Bounds on LiHe₂H⁶⁺ (line, R = 0.8 bohr) carried over from other molecules

Two electrons move in the continuum around fixed nuclei: He(1), He(2), Li and H lie on a line in that order, with spacing R, where R = 0.8. In atomic units Ĥ = h₁ + h₂ + 1/r₁₂, with h = −∇²/2 − 2/r_He(1) − 2/r_He(2) − 3/r_Li − 1/r_H. Energies omit the nuclear repulsion, 3/0.8 + 4/0.8 + 6/0.8 + 2/1.6 + 6/1.6 + 2/2.4 ≈ 22.083. The point group is C∞v, of whose rotations about the z axis only multiples of 45° are used to sort the states. How well do certified results for other charges and sizes bound the energy E of its lowest singlet and triplet, with no new integral?

Bounds are rounded outwards (lower ones down, upper ones up), with L/κ and its weighted sum rounded down and the cost of missing charge up. Percentages come from the printed numbers.

Let another molecule have the certified lower bound L, and fit on some of these centres when enlarged κ times. Scaling gives κT − ΣZ/r + 1/r₁₂ ≥ L/κ with its charges Z, where T is the kinetic energy. From a library of solved molecules of comparable charge and size, a linear program picks some, with weights w that use no more repulsion than Ĥ has (Σw ≤ 1), and leave a share t = 1 − Σwκ ≥ 0 of T. If charges totalling z are missing once w is rounded down, they and tT are bounded like a hydrogenic atom, which costs z²/t for singlets and 5z²/(8t) for triplets. Then E is at least Σ wL/κ less that cost. Each row names a molecule, its charges and the centres that it is put on, and κ is the first two centres' distance here over that in the molecule (rounded up if irrational).

singlets of diatomics | L | κ | Z at He(1) | Z at He(2) | Z at Li | Z at H | L/κ | w
Li₂⁴⁺ (3, 3) on He(2), Li | −13.512 | 0.8/1.25 = 0.64 | 0 | 3 | 3 | 0 | −21.113 | 0.306
Be₂⁶⁺ (4, 4) on He(2), Li | −26.344 | 0.8/0.8 = 1 | 0 | 4 | 4 | 0 | −26.344 | 0.02
Be₂⁶⁺ (4, 4) on He(1), Li | −20.757 | 1.6/1.5 = 16/15 | 4 | 0 | 4 | 0 | −19.460 | 0.117
Be₂⁶⁺ (4, 4) on He(2), H | −20.757 | 1.6/1.5 = 16/15 | 0 | 4 | 0 | 4 | −19.460 | 0.25
B₂⁸⁺ (5, 5) on He(1), Li | −32.327 | 1.6/1.25 = 1.28 | 5 | 0 | 5 | 0 | −25.256 | 0.306
weighted sum |  | 18731/18750 | 1.998 | 1.998 | 2.996 | 1 | −21.8577 | 0.999

With z = 0.002 + 0.002 + 0.004 and t = 19/18750, E ≥ −21.8577 − 0.0632 = −21.9209.

singlets of up to three centres | L | κ | Z at He(1) | Z at He(2) | Z at Li | Z at H | L/κ | w
He₂H³⁺ (1, 2, 2) on H, Li, He(1) | −6.339 | 0.8/1.25 = 0.64 | 2 | 0 | 2 | 1 | −9.905 | 0.104
Li₂He⁶⁺ (2, 3, 3) on H, Li, He(1) | −14.513 | 0.8/1 = 0.8 | 3 | 0 | 3 | 2 | −18.142 | 0.114
LiHe₂⁵⁺ (3, 2, 2) on Li, He(2), He(1) | −14.212 | 0.8/1 = 0.8 | 2 | 2 | 3 | 0 | −17.765 | 0.5
Li₂He⁶⁺ (3, 2, 3) on He(1), He(2), Li | −16.278 | 0.8/1 = 0.8 | 3 | 2 | 3 | 0 | −20.348 | 0.01
Be₂Li⁹⁺ (4, 3, 4) on He(1), He(2), Li | −39.295 | 0.8/0.5 = 1.6 | 4 | 3 | 4 | 0 | −24.560 | 0.104
Be₂Li⁹⁺ (4, 3, 4) on He(2), Li, H | −39.295 | 0.8/0.5 = 1.6 | 0 | 4 | 3 | 4 | −24.560 | 0.166
weighted sum |  | 0.99776 | 1.996 | 1.996 | 2.994 | 0.996 | −18.8155 | 0.998

With z = 0.004 + 0.004 + 0.006 + 0.004 and t = 0.00224, E ≥ −18.8155 − 0.1447 = −18.9602.

singlets of up to four centres | L | κ | Z at He(1) | Z at He(2) | Z at Li | Z at H | L/κ | w
LiHeH⁴⁺ (3, 1, 2) on Li, He(2), He(1) | −12.679 | 0.8/0.8 = 1 | 2 | 1 | 3 | 0 | −12.679 | 1/3
LiHeH⁴⁺ (3, 2, 1) on Li, He(2), He(1) | −14.275 | 0.8/0.8 = 1 | 1 | 2 | 3 | 0 | −14.275 | 1/3
Li₄¹⁰⁺ (3, 3, 3, 3) on He(1), He(2), Li, H | −27.660 | 0.8/0.8 = 1 | 3 | 3 | 3 | 3 | −27.660 | 1/3
weighted sum |  | 1 | 2 | 2 | 3 | 1 | −18.2047 | 1

No charge is missing, so E ≥ −18.2047. From above, the library's best singlet trial function for this shape, that of LiHeH₂⁵⁺ (1, 3, 2, 1) on H, Li, He(2), He(1), with κ = 1, has T ≤ 7.979, 1/r₁₂ ≤ 1.593 and Σ1/r ≥ 2.151 at H, 5.270 at Li, 3.214 at He(2) and 1.493 at He(1), so E ≤ 7.979 + (1.593 − 2.151 − 3·5.270 − 2·3.214 − 2·1.493) ≤ −17.803.

triplets of diatomics | L | κ | Z at He(1) | Z at He(2) | Z at Li | Z at H | L/κ | w
LiHe³⁺ (3, 2) on He(2), H | −8.111 | 1.6/2.5 = 0.64 | 0 | 3 | 0 | 2 | −12.674 | 11/28
LiHe³⁺ (3, 2) on Li, He(1) | −8.111 | 1.6/2.5 = 0.64 | 2 | 0 | 3 | 0 | −12.674 | 1/7
Be₂⁶⁺ (4, 4) on He(2), Li | −24.146 | 0.8/0.8 = 1 | 0 | 4 | 4 | 0 | −24.146 | 1/7
NC¹¹⁺ (7, 6) on He(2), H | −54.574 | 1.6/1 = 1.6 | 0 | 7 | 0 | 6 | −34.109 | 1/28
NC¹¹⁺ (7, 6) on Li, He(1) | −54.574 | 1.6/1 = 1.6 | 6 | 0 | 7 | 0 | −34.109 | 2/7
weighted sum |  | 1 | 2 | 2 | 3 | 1 | −21.2027 | 1

No charge is missing, so E ≥ −21.2027.

triplets of up to three centres | L | κ | Z at He(1) | Z at He(2) | Z at Li | Z at H | L/κ | w
Li₃⁷⁺ (3, 3, 3) on H, Li, He(1) | −17.913 | 0.8/0.8 = 1 | 3 | 0 | 3 | 3 | −17.913 | 5/21
He₂H³⁺ (2, 2, 1) on He(2), Li, H | −7.321 | 0.8/1.25 = 0.64 | 0 | 2 | 2 | 1 | −11.440 | 4/21
He₃⁴⁺ (2, 2, 2) on He(2), Li, H | −9.038 | 0.8/1.25 = 0.64 | 0 | 2 | 2 | 2 | −14.122 | 1/21
LiHe₂⁵⁺ (3, 2, 2) on Li, He(2), He(1) | −13.246 | 0.8/1 = 0.8 | 2 | 2 | 3 | 0 | −16.558 | 2/7
Be₂Li⁹⁺ (4, 4, 3) on Li, He(2), He(1) | −37.064 | 0.8/0.5 = 1.6 | 3 | 4 | 4 | 0 | −23.165 | 5/21
weighted sum |  | 1 | 2 | 2 | 3 | 1 | −17.3629 | 1

No charge is missing, so E ≥ −17.3629.

triplets of up to four centres | L | κ | Z at He(1) | Z at He(2) | Z at Li | Z at H | L/κ | w
BeHe₂⁶⁺ (4, 2, 2) on Li, He(2), He(1) | −21.167 | 0.8/0.6 = 4/3 | 2 | 2 | 4 | 0 | −15.876 | 0.4
HeH₃³⁺ (1, 2, 1, 1) on H, Li, He(2), He(1) | −5.637 | 0.8/1.5 = 8/15 | 1 | 1 | 2 | 1 | −10.570 | 0.2
He₃H⁵⁺ (2, 2, 2, 1) on He(1), He(2), Li, H | −12.717 | 0.8/0.8 = 1 | 2 | 2 | 2 | 1 | −12.717 | 4/45
He₃H⁵⁺ (2, 2, 2, 1) on He(1), He(2), Li, H | −10.045 | 0.8/1.25 = 0.64 | 2 | 2 | 2 | 1 | −15.696 | 1/9
Li₄¹⁰⁺ (3, 3, 3, 3) on He(1), He(2), Li, H | −26.486 | 0.8/0.8 = 1 | 3 | 3 | 3 | 3 | −26.486 | 0.2
weighted sum |  | 1 | 2 | 2 | 3 | 1 | −16.6360 | 1

No charge is missing, so E ≥ −16.6360. From above, the library's best triplet trial function for this shape, that of LiHeH₂⁵⁺ (1, 3, 2, 1) on H, Li, He(2), He(1), with κ = 1, has T ≤ 8.509, 1/r₁₂ ≤ 0.927 and Σ1/r ≥ 2.004 at H, 4.199 at Li, 3.499 at He(2) and 1.956 at He(1), so E ≤ 8.509 + (0.927 − 2.004 − 3·4.199 − 2·3.499 − 2·1.956) ≤ −16.075.

Solving this system directly shows the losses. In brackets is each bound's distance from the direct upper bound, relative to the ionization energy (the ion's ground energy, from a separate trial function, less this level's upper bound: −9.762 + 17.898 = 8.136 for ¹Σ⁺, −9.762 + 16.301 = 6.539 for ³Σ⁺):

spin | direct enclosure | direct, without electron repulsion | carried lower bounds | carried upper bound
singlet | [−17.898877, −17.898742] | −19.536 (20%) | −21.9209 (49%), −18.9602 (13%), −18.2047 (3.8%) | −17.803 (1.2%)
triplet | [−16.301798, −16.301624] | −17.199 (14%) | −21.2027 (75%), −17.3629 (16%), −16.6360 (5.1%) | −16.075 (3.5%)

The carried bounds alone put the triplet at least 1.1670 above the singlet.